Ground-state bootstrap of a loop of three Josephson junctions

Superconducting islands 1 and 2 and the ground, 0, are joined by the junctions 1–0 (area 0.5), 1–2 and 2–0 (two pairs at a time). A junction of the default area, 1, has capacitance C and Josephson energy 1, in units of e²/2C. A further capacitance C joins each of 1–0 and 2–0. H = 4nᵀc⁻¹n + V, where c is the capacitance matrix in units of C, nⱼ = −i ∂/∂φⱼ counts Cooper pairs, with no cut-off, and
  V = −0.5 cos φ₁ − cos(φ₁ − φ₂) − cos 2φ₂.
Bound the ground energy E₀ on both sides.

Bounds, including derived ones, are rounded outwards (lower ones down, upper ones up). Gaps and growth factors come from the printed numbers.

Here c = [2.5, −1; −1, 3], so the charging energy is (24n₁² + 16n₁n₂ + 20n₂²)/13. The ground state is invariant under (φ₁, φ₂) → (−φ₁, −φ₂). For an angle θ, write i[H, θ] = 2κm with [θ, m] = i, and V′ = i[m, V]. The stationarity of m sin tθ is the recursion 2κt⟨m cos tθ m⟩ = ⟨V′ sin tθ⟩ − ½κt³⟨cos tθ⟩. For instance, at t = 1:
  θ = φ₁: κ = 24/13, m = (3n₁ + n₂)/3, V′ = (3 sin φ₁ + 4 sin(φ₁ − φ₂) + 4 sin 2φ₂)/6
    ⟨m cos θ m⟩ = (39 − 144⟨cos φ₁⟩ + 52⟨cos φ₂⟩ − 39⟨cos 2φ₁⟩ − 52⟨cos(2φ₁ − φ₂)⟩ − 52⟨cos(φ₁ + 2φ₂)⟩ + 52⟨cos(φ₁ − 2φ₂)⟩)/576
  θ = φ₁ − φ₂: κ = 28/13, m = (4n₁ − 3n₂)/7, V′ = (2 sin φ₁ + 7 sin(φ₁ − φ₂) − 6 sin 2φ₂)/7
    ⟨m cos θ m⟩ = (91 + 26⟨cos φ₂⟩ + 78⟨cos(φ₁ + φ₂)⟩ − 196⟨cos(φ₁ − φ₂)⟩ − 26⟨cos(2φ₁ − φ₂)⟩ − 91⟨cos(2φ₁ − 2φ₂)⟩ − 78⟨cos(φ₁ − 3φ₂)⟩)/784
  θ = 2φ₂: κ = 80/13, m = 0.2n₁ + 0.5n₂, V′ = 0.1 sin φ₁ − 0.3 sin(φ₁ − φ₂) + sin 2φ₂
    ⟨m cos θ m⟩ = (130 + 39⟨cos(φ₁ + φ₂)⟩ − 800⟨cos 2φ₂⟩ − 13⟨cos(φ₁ + 2φ₂)⟩ + 13⟨cos(φ₁ − 2φ₂)⟩ − 39⟨cos(φ₁ − 3φ₂)⟩ − 130⟨cos 4φ₂⟩)/3200

For a real periodic F, H is the local energy ε = (H exp F)/exp F plus a positive form in the operators ∂ⱼ − ∂ⱼF. Take
  F = 0.24 cos φ₁ + 0.3 cos(φ₁ − φ₂) + 0.15 cos 2φ₂
  ∂₁F = −0.24 sin φ₁ − 0.3 sin(φ₁ − φ₂)
  ∂₂F = 0.3 sin(φ₁ − φ₂) − 0.3 sin 2φ₂
  ε = (−3564 − 925 cos φ₁ − 1440 cos φ₂ + 864 cos 2φ₁ − 1350 cos(φ₁ + φ₂) − 5750 cos(φ₁ − φ₂) − 1250 cos 2φ₂ + 1440 cos(2φ₁ − φ₂) + 720 cos(φ₁ + 2φ₂) − 720 cos(φ₁ − 2φ₂) + 1575 cos(2φ₁ − 2φ₂) + 1350 cos(φ₁ − 3φ₂) + 1125 cos 4φ₂)/16250
A sum of squares proves ε ≥ −0.72, so E₀ ≥ −0.72. With more harmonics,
  F = 0.24 cos φ₁ + 0.11 cos φ₂ + 0.36 cos(φ₁ − φ₂) + 0.13 cos 2φ₂ − 0.01 cos(2φ₁ − φ₂) − 0.01 cos(2φ₁ − 2φ₂)
  ε = (−16562 − 5284 cos φ₁ + 1184 cos φ₂ + 3790 cos 2φ₁ − 4560 cos(φ₁ + φ₂) − 14168 cos(φ₁ − φ₂) − 12395 cos 2φ₂ + 52 cos(2φ₁ + φ₂) + 2844 cos(2φ₁ − φ₂) + 2496 cos(φ₁ + 2φ₂) + 264 cos(φ₁ − 2φ₂) + 2860 cos 3φ₂ − 480 cos(3φ₁ − φ₂) + 3450 cos(2φ₁ − 2φ₂) + 5616 cos(φ₁ − 3φ₂) + 3380 cos 4φ₂ − 1176 cos(3φ₁ − 2φ₂) − 184 cos(2φ₁ − 3φ₂) + 21 cos(4φ₁ − 2φ₂) − 1008 cos(3φ₁ − 3φ₂) − 312 cos(2φ₁ − 4φ₂) + 44 cos(4φ₁ − 3φ₂) + 28 cos(4φ₁ − 4φ₂))/65000
Now ε ≥ −0.61, so E₀ ≥ −0.61.

At level L, an operator O combines products of up to L of V's exponentials, and of up to L − 1 with one nⱼ. Every state has ⟨O†O⟩ ≥ 0, and the ground state is stationary and has ⟨O†[H, O]⟩ ≥ 0 too. The least and greatest ⟨H⟩ that they allow bound E₀, by exactly checked semidefinite duals. The gap is from the lower bound to the best trial energy, relative to the energy gained from V, −E₀ ≈ 0.379.

L | operators | lower, from ⟨O†O⟩ alone | lower | upper | gap | seconds
1 | 9 | −0.745 | −0.512 | none | 0.35 | 0.04
2 | 39 | −0.391 | −0.38028 | 0.919 | 0.0023 | 0.3
3 | 103 | −0.37964 | −0.379418352 | 0.315 | 9.5×10⁻⁸ | 9

Trial states give E₀ ≤ −0.199 (a product state) and E₀ ≤ −0.379418316 (all |nⱼ| ≤ 15). The bootstrap's upper bound can't pass about −0.17, the ground energy with n shifted by (1/3, 1/3), whose commutators are the same. With constraints left out at level 2:

restriction | lower | distance from the best trial energy grows by
no exponential multiplies an nⱼ | −0.393 | ×16
only multiples of one term's angle | −0.400 | ×24
⟨O†[H, O]⟩ ≥ 0 only at level 1, stationarity kept | −0.3880 | ×10
no product of two exponentials | −0.417 | ×44
no new operator uses φ₁ | −0.406 | ×31

The constraints bound other means too. The last two columns are uncertified.

mean of | certified at level 2, with ⟨H⟩ ≤ the trial energy | an optimum of ⟨O†O⟩ ≥ 0 at level 1 | product state
cos φ₁ | [0.304, 0.344] | 0.55 | 0.40
cos(φ₁ − φ₂) | [0.417, 0.444] | 0.56 | 0.15
cos 2φ₂ | [0.171, 0.189] | 0.35 | 0.19
n₁² | [0.126, 0.142] | 0.14 | 0.087
n₁n₂ | [−0.094, −0.083] | −0.078 | 0 within 10⁻⁴
n₂² | [0.155, 0.178] | 0.18 | 0.12

O = −sin φ₁ + 0.2 sin(φ₁ − φ₂) has zero mean, ⟨O[H, O]⟩ ≤ 0.936 and ⟨O²⟩ ≥ 0.443, so E₁ − E₀ ≤ 2.113 (diagonalization gives 1.065). Second-order perturbation theory gives −0.38110, which is provably too low.